Frustrating spins 3/2 on a 7-site fragment of the face-centred cubic lattice

All 7 sites have spin s = 3/2. H = Σ J Sᵢ·Sⱼ over 13 bonds:
J = 2 on 1–5, 2–5, 2–6, 3–5, 3–6, 4–6, 6–7
J = −1 on 1–3
J = x on 2–3, 3–4, 3–7, 4–7, 5–6
As x rises from 0, bound the first point x* at which the ground state's total spin changes.

Bounds are rounded outwards (lower ones down, upper ones up), and the intercepts and slopes of the states' lines are rounded up. Percentages come from the printed bounds.

Write H = A + xB. For x ≤ 0, Lieb–Mattis applies to the sublattices {1,2,3,4,7} and {5,6}, of spins 5×3/2 = 15/2 and 2×3/2 = 3, so S = 9/2. Let E be the lowest energy with S = 9/2, and F that of the other 10 sectors. Certified diagonalization (0.2 s) gives, at x = 0:
S | multiplets | energy ≥ | slope ⟨B⟩ ≤
1/2 | 210 | −29.304 | 2.294
3/2 | 364 | −31.947 | 4.186
5/2 | 426 | −34.510 | 6.332
7/2 | 400 | −36.966 | 8.564
9/2 | 315 | −39.315 | 10.814
11/2 | 210 | −32.126 | 10.498
13/2 | 119 | −23.255 | 10.427
15/2 | 56 | −12.738 | 10.510
The 3 sectors left out have energy ≥ −0.567.

Split B into solvable pieces, with S(…) summing spins:
  0.5 S(3,4,7)² ≥ 0.5×(1/2)×(3/2) = 0.375
  S₂·S₃ ≥ −(3/2)×(3/2 + 1) = −3.75
  S₅·S₆ ≥ −(3/2)×(3/2 + 1) = −3.75
Subtract the squares' s(s+1) terms, 1.5×3.75 = 5.625. So B ≥ 0.375 − 3.75 − 3.75 − 5.625 = −12.75. By Weyl, F ≥ −36.966 − 12.75x while E's state at x = 0 gives E ≤ −39.314 + 10.814x, so x* ≥ 2.348/23.564 ≥ 0.0996.

E and F are concave, so they lie above their chords and below their states' lines ⟨A⟩ + x⟨B⟩. The spin holds while one of E's lines is under F's chords, and has changed once one of F's lines is under E's chords. A coarse scan first finds the spin changed at x = 1, so start there.
x = 1: E ≥ −28.911 with line −38.386 + 9.477x, and F ≥ −30.963 (S = 5/2) with line −31.096 + 0.134x.
  −39.314 + 10.814x minus F's chord is −2.348 at 0 and 2.463 at 1, so x* ≥ 1×2.348/4.811 ≥ 0.48.
  −31.096 + 0.134x minus E's chord is 8.219 at 0 and −2.051 at 1, so x* ≤ 1×8.219/10.27 ≤ 0.81.
x = 0.6: E ≥ −32.926 with line −39.167 + 10.405x, and F ≥ −32.527 (S = 7/2) with line −36.22 + 6.158x.
  [0, 0.6] is safe: at worst, at 0.6, −32.924 < −32.527.
  −39.167 + 10.405x minus F's chord is −0.397 at 0.6 and 2.201 at 1, so x* ≥ 0.6 + 0.4×0.397/2.598 ≥ 0.661.
  −36.22 + 6.158x minus E's chord is 0.4008 at 0.6 and −1.151 at 1, so x* ≤ 0.6 + 0.4×0.4008/1.5518 ≤ 0.704.
x = 0.72: E ≥ −31.687 with line −39.054 + 10.234x, and F ≥ −31.794 (S = 7/2) with line −36.158 + 6.064x.
  −39.054 + 10.234x minus F's chord is −0.3866 at 0.6 and 0.10848 at 0.72, so x* ≥ 0.6 + 0.12×0.3866/0.49508 ≥ 0.6937.
  −36.158 + 6.064x minus E's chord is 0.4064 at 0.6 and −0.10492 at 0.72, so x* ≤ 0.6 + 0.12×0.4064/0.51132 ≤ 0.6954.

So 0.6937 ≤ x* ≤ 0.6954. The width is 0.25% of the lower end, and Weyl's bound reached 14% of that end. To first order in x, S = 7/2 would cross at (−36.966 + 39.315)/(10.814 − 8.564) ≈ 1.04. Classical spins start to cant near 0.667. Further diagonalization finds a ground state with S = 7/2 at x = 0.697; S = 5/2 at x = 1; S = 3/2 at x = 1.5 and 2; S = 1/2 at x = 3, 5 and 10.